Four electrons in a triple well, in one dimension

Four electrons (ħ = m = 1) move in the continuum on the whole line, in the potential v(x) = −6 exp(−(x + 2.5)²) − 5 exp(−x²) − 5 exp(−(x − 2.5)²). They have the softened Coulomb repulsion w(r) = 0.5/√(r² + 1). E is the lowest singlet, and E′ the lowest triplet.

Bounds, including those on v, orbital energies and Onsager's cost, are rounded outwards (lower ones down, upper ones up). Gaps and the percentage recovered come from the printed numbers.

Cutting the line at ±7 with Neumann conditions can only lower E, and v ≥ −0.001 outside. With one, two, three or four electrons out there, their repulsion dropped and the rest bounded as below, the energy is at least −12.092 − 0.001 = −12.093, −8.592 − 2 × 0.001 = −8.594, −4.513 − 3 × 0.001 = −4.516 or −4 × 0.001 = −0.004. So a lower bound for |x| < 7 holds on the whole line, up to −12.093.

Inside the cuts, orbitals 1 to 4 have energies of at least −4.513, −3.781, −3.618, −2.164. Dropping w gives E ≥ −2 × 4.513 − 2 × 3.781 = −16.588.

Onsager: w is positive definite, so the four electrons with countercharges 1.8, 0.9 and 1.1 at −2.5, 0 and 2.5 have energy ≥ 0, self-terms included. In place of their repulsion, v gains 1.8w(|x + 2.5|) + 0.9w(|x|) + 1.1w(|x − 2.5|), at a cost of ½(4 + 1.8² + 0.9² + 1.1²)w(0) + 2.61w(2.5) + 1.98w(5) ≤ 2.994. The new levels inside the cuts give E ≥ −2 × 3.399 − 2 × 2.866 − 2.994 = −15.524, recovering 81% of w's effect (about 1.31).

A preliminary trial state gives E ≤ −15.27. Bazley's inequality w ≥ P[P(w + c)⁻¹P]⁻¹P − c holds for any projection P and shift c > 0. If P keeps the orbital products with energy under the cutoff −15.27 + 6c, all others stay at or above −15.27, and a finite matrix gives the bound. Projected singly, the pairs in the orbitals (1,1,2,2), even or odd under exchange, would trade means for harmonic means:
pair | number | ⟨w⟩ | 1/⟨1/(w + 0.05)⟩ − 0.05
(1,1) even | 1 | 0.437 | 0.424
(1,2) odd | 3 | 0.171 − 0.003 ≈ 0.168 | 0.152
(1,2) even | 1 | 0.171 + 0.003 ≈ 0.174 | 0.154
(2,2) even | 1 | 0.332 | 0.284
First order is about −16.588 + 0.437 + 3 × 0.168 + 0.174 + 0.332 ≈ −15.141. The cutoff −14.97 keeps six singlets and gives −15.299. The best trial state's main configurations in the first eight orbitals have these uncertified weights.
orbitals | energy | in that matrix's lowest state | in the best trial state
(1,1,2,2) | −2 × 4.513 − 2 × 3.781 = −16.588 | 0.7141 | 0.7146
(1,1,2,3) | −2 × 4.513 − 3.781 − 3.618 = −16.425 | 0.2552 | 0.2603
(1,1,3,3) | −2 × 4.513 − 2 × 3.618 = −16.262 | 0.0306 | 0.0237
(1,1,3,4) | −2 × 4.513 − 3.618 − 2.164 = −14.808 | left out | 0.0003
(1,2,2,4) | −4.513 − 2 × 3.781 − 2.164 = −14.239 | left out | 0.0002
all others | – | 0.0001 | 0.0009

Rayleigh–Ritz with walls at ±7 gives upper bounds, and gaps are relative to w's effect, 1.31.
c | cutoff | Neumann states | lower | upper | gap | time
0.05 | −14.97 | 6 | −15.299 | −15.271 | 2.1% | 60 ms
0.3 | −13.47 | 19 | −15.2819 | −15.2745 | 0.56% | 50 ms
0.7 | −11.07 | 87 | −15.2767 | −15.2753 | 0.11% | 70 ms
1 | −9.27 | 214 | −15.27591 | −15.27540 | 0.039% | 0.13 s
1.5 | −6.27 | 709 | −15.27558 | −15.27545 | 0.0099% | 0.71 s
At the fixed cutoff −9.27, c = 0.05 gives −15.27729, c = 0.5 gives −15.27621, c = 1 gives −15.27591 and c = 1.1 gives only the omitted states' −9.27 − 6 × 1.1 = −15.87. Altogether −15.27558 ≤ E ≤ −15.27545.

The same method encloses the other states.
state | bound without w (inside the cuts) | main orbitals and weight | lower | upper | minus E
lowest triplet | −16.425 | (1,1,2,3), over 99% | −15.18813 | −15.18802 | [0.08732, 0.08756]
lowest quintet | −14.076 | (1,2,3,4), over 99% | −12.889650 | −12.889607 | [2.385800, 2.385973]
The ratio of the quintet's excitation energy to the triplet's lies in [27.247, 27.325].

Other repulsions give:
w | E | E′ − E
0.05/√(r² + 1) | [−16.44505, −16.44504] | [0.14522, 0.14525]
0.125/√(r² + 1) | [−16.23982, −16.23979] | [0.12581, 0.12587]
0.25/√(r² + 1) | [−15.91129, −15.91123] | [0.10636, 0.10659]
0.75/√(r² + 1) | [−14.65081, −14.65010] | [0.07592, 0.07727]